Weighted clusters for a Kitaev–Heisenberg–Γ-type model on a three-coordinated tetragonal net, K = (−1, −1), J = −0.2, Γ = 0.2

Spins 1/2 with Pauli matrices σ = (X, Y, Z) sit on an infinite three-coordinated tetragonal net. Its 3D cell has eight sites (A1 to A8), and A7(−1,0,0) is A7 shifted by (−1,0,0) cells. Each cell's twelve bonds form two symmetry classes:
class 1, K₁ = −1: x-bonds A1–A4, A2–A3, A5–A8, A6–A7 (making dimers)
class 2, K₂ = −1: y-bonds A1–A7(−1,0,0), A2–A8(−1,0,1), A3–A4(0,1,1), A5–A6(0,1,0); z-bonds A1–A2, A3–A5, A4–A6, A7–A8 (making chains)
H = Σ K σᵞᵢσᵞⱼ + J Σ σᵢ·σⱼ + Γ Σ (σᵅᵢσᵝⱼ + σᵝᵢσᵅⱼ) counts each bond once, with J = −0.2 and Γ = 0.2. Here γ is the bond's own axis, and α and β are the other two. Bound the ground-state energy per site, e.

Bounds are rounded outwards (lower ones down, upper ones up). Gaps and percentages come from the printed numbers.

Let k₁, k₂ be the means of ⟨σᵞσᵞ⟩ over each class, c₁, c₂ those of ⟨σ·σ⟩ over each class and g₁, g₂ those of ⟨σᵅσᵝ + σᵝσᵅ⟩ over each class. Then e = −0.5 k₁ − k₂ − 0.1 c₁ − 0.2 c₂ + 0.1 g₁ + 0.2 g₂. A symmetry that permutes the bonds' axes permutes X, Y and Z with them, by a rotation that includes time reversal if the permutation is odd. One bond is diagonal in Bell states, with levels 1.6, 0.8, −1.6, −0.8. Term by term, e ≥ −(3/2) × 1.6 = −2.4000.

Any state bounds e from above. These repeat a unit along the given cell vectors, perhaps with commuting or disjoint gates on top, so that interval arithmetic can evaluate them on the infinite lattice.
optimized unit | repeated by | e ≤
eight unentangled spins | (1,0,0) (0,1,0) (0,0,1) | −0.9 + 10⁻⁶
eight spins with 12 commuting gates exp(−iθSᶻSᶻ), one a bond, in local axes | (1,0,0) (0,1,0) (0,0,1) | −1.0731
one 16-site cluster | (1,1,0) (1,−1,−1) (0,0,1) | −1.0990
one 16-site cluster joined by four 4-site gates | (1,1,0) (1,−1,−1) (0,0,1) | −1.1189

For Anderson's cluster bound, spread one cell's total couplings, −4 for k₁, −8 for k₂, −0.8 for c₁, −1.6 for c₂, 0.8 for g₁ and 1.6 for g₂, over the matching terms in a cluster, to make an operator W. Averaged over its symmetry copies, ⟨W⟩ = 8e in the ground state, so e ≥ λ/8 for its lowest eigenvalue λ. The weights can be tuned, and other terms added with weights that cancel over equivalent places, since neither changes that average. These are four of 26 clusters tried with tuned weights, each the best trade-off of bound and simplicity in its size range, except III, picked as a weaker contrast:
I, a class-2 bond with its four neighbours: A1, A7(−1,0,0), A4, A6(−1,0,0), A2, A8(−1,0,0)
II, A1 with its three neighbours and four further sites: A1, A4, A2, A7(−1,0,0), A3, A6(−1,0,0), A8(−1,0,0), A8(−1,0,1)
III, an octagon: A1, A2, A3, A5, A8, A7, A6, A4
IV, A1 with its three neighbours and six further sites: A1, A4, A2, A7(−1,0,0), A3, A6(−1,0,0), A6, A3(0,−1,−1), A8(−1,0,0), A8(−1,0,1)

The table has certified lower bounds on e, with the number of free weights in brackets. The gap is from a row's best bound to the best trial state's energy, relative to that energy's magnitude, 1.1189.
cluster | sites | bonds by class | equal weights | tuned weights | added pair terms | gap | seconds
I | 6 | 2+3 | −1.4172 | −1.3627 (3) | −1.3422 (28) | 20% | 0.5
II | 8 | 3+4 | −1.3853 | −1.3280 (6) | −1.2945 (68) | 16% | 8
III | 8 | 4+4 | −1.6807 | none free | −1.6778 (2) | 50% | 0.3
IV | 10 | 3+6 | −1.3467 | −1.2873 (9) | not run | 15% | 8
On IV, tuned weights close 26% of the gap from −1.3467. The 6 sites of I beat the 8 of III by 0.3356.

Number the sites of IV from 1 to 10. Each row's terms share its weight evenly.
for | terms | equal weight | mean in a ground state of that W | tuned weight
k₁ | 1–2 | −4/3 | 0.418 | −2.3
k₁ | 3–5, 4–6 | −8/3 | 0.625 | −1.7
k₂ | 1–3, 1–4 | −8/3 | 0.418 | −4.6
k₂ | 2–7, 2–8 | −8/3 | 0.625 | −1.7
k₂ | 3–10, 4–9 | −8/3 | 0.625 | −1.7
c₁ | 1–2 | −4/15 | 0.745 | −0.55
c₁ | 3–5, 4–6 | −8/15 | 0.774 | −0.25
c₂ | 1–3, 1–4 | −8/15 | 0.745 | −1.1
c₂ | 2–7, 2–8 | −8/15 | 0.774 | −0.25
c₂ | 3–10, 4–9 | −8/15 | 0.774 | −0.25
g₁ | 1–2 | 4/15 | −0.516 | 0.5
g₁ | 3–5, 4–6 | 8/15 | −1.158 | 0.3
g₂ | 1–3, 1–4 | 8/15 | −0.516 | 0.99
g₂ | 2–7, 2–8 | 8/15 | −1.158 | 0.31
g₂ | 3–10, 4–9 | 8/15 | −1.158 | 0.3
Equal weights let k₂ be 0.418 on 1–3 but 0.625 on the equivalent 2–7. Tuning gives these two terms the weights −2.3 and −0.85, and both means become 0.538 in a mixture of the tuned W's lowest states. With these rounded weights, interval Cholesky factorization proves W ≥ −10.2987, so e ≥ −1.2874. The table's −1.2873 comes from a separate certificate, with the weights tuned to seven decimals.

The best lower bound is the table's entry for IV with tuned weights, whose certificate isn't printed. So −1.2873 ≤ e ≤ −1.1189, which is 0.2189 to 0.3873 below the unentangled state's −0.9. Diagonalizing 16 sites with periods (1,1,0) (1,−1,−1) (0,0,1) gives an uncertified −1.1690.
uncertified mean | optimum of cluster IV | best trial state | difference × coefficient in e
k₁ | 0.5380 | 0.4669 | 0.0356
k₂ | 0.5380 | 0.4750 | 0.0630
c₁ | 0.6672 | 0.7257 | −0.0059
c₂ | 0.6670 | 0.7753 | −0.0217
g₁ | −0.9334 | −0.2462 | 0.0687
g₂ | −0.9339 | −0.7913 | 0.0285
The last column adds up to 0.1682, which differs from cluster IV's gap of 0.1684 owing to rounding.

Retuning cluster II, without added terms, at other values of Γ gives these bounds, beside some of its uncertified means:
Γ | e ≥ | g₁ | g₂
−0.4 | −1.6428 | 1.05 | 0.99
−0.2 | −1.3452 | 0.99 | 0.96
0 | −1.0784 | −0.0001 | 0.01
0.4 | −1.6251 | −1.09 | −0.97
0.6 | −1.9330 | −1.10 | −1.00
1 | −2.5616 | −1.11 | −1.03
Used as a trial state at another Γ, the original ground state has energy e + (0.5 g₁ + g₂)(Γ − 0.2), which can't be below that row's bound. Since e ≤ −1.1189, Γ = 1 gives 0.5 g₁ + g₂ ≥ (−2.5616 + 1.1189)/0.8 ≥ −1.804 and Γ = 0 gives 0.5 g₁ + g₂ ≤ (−1.0784 + 1.1189)/(−0.2) ≤ −0.202.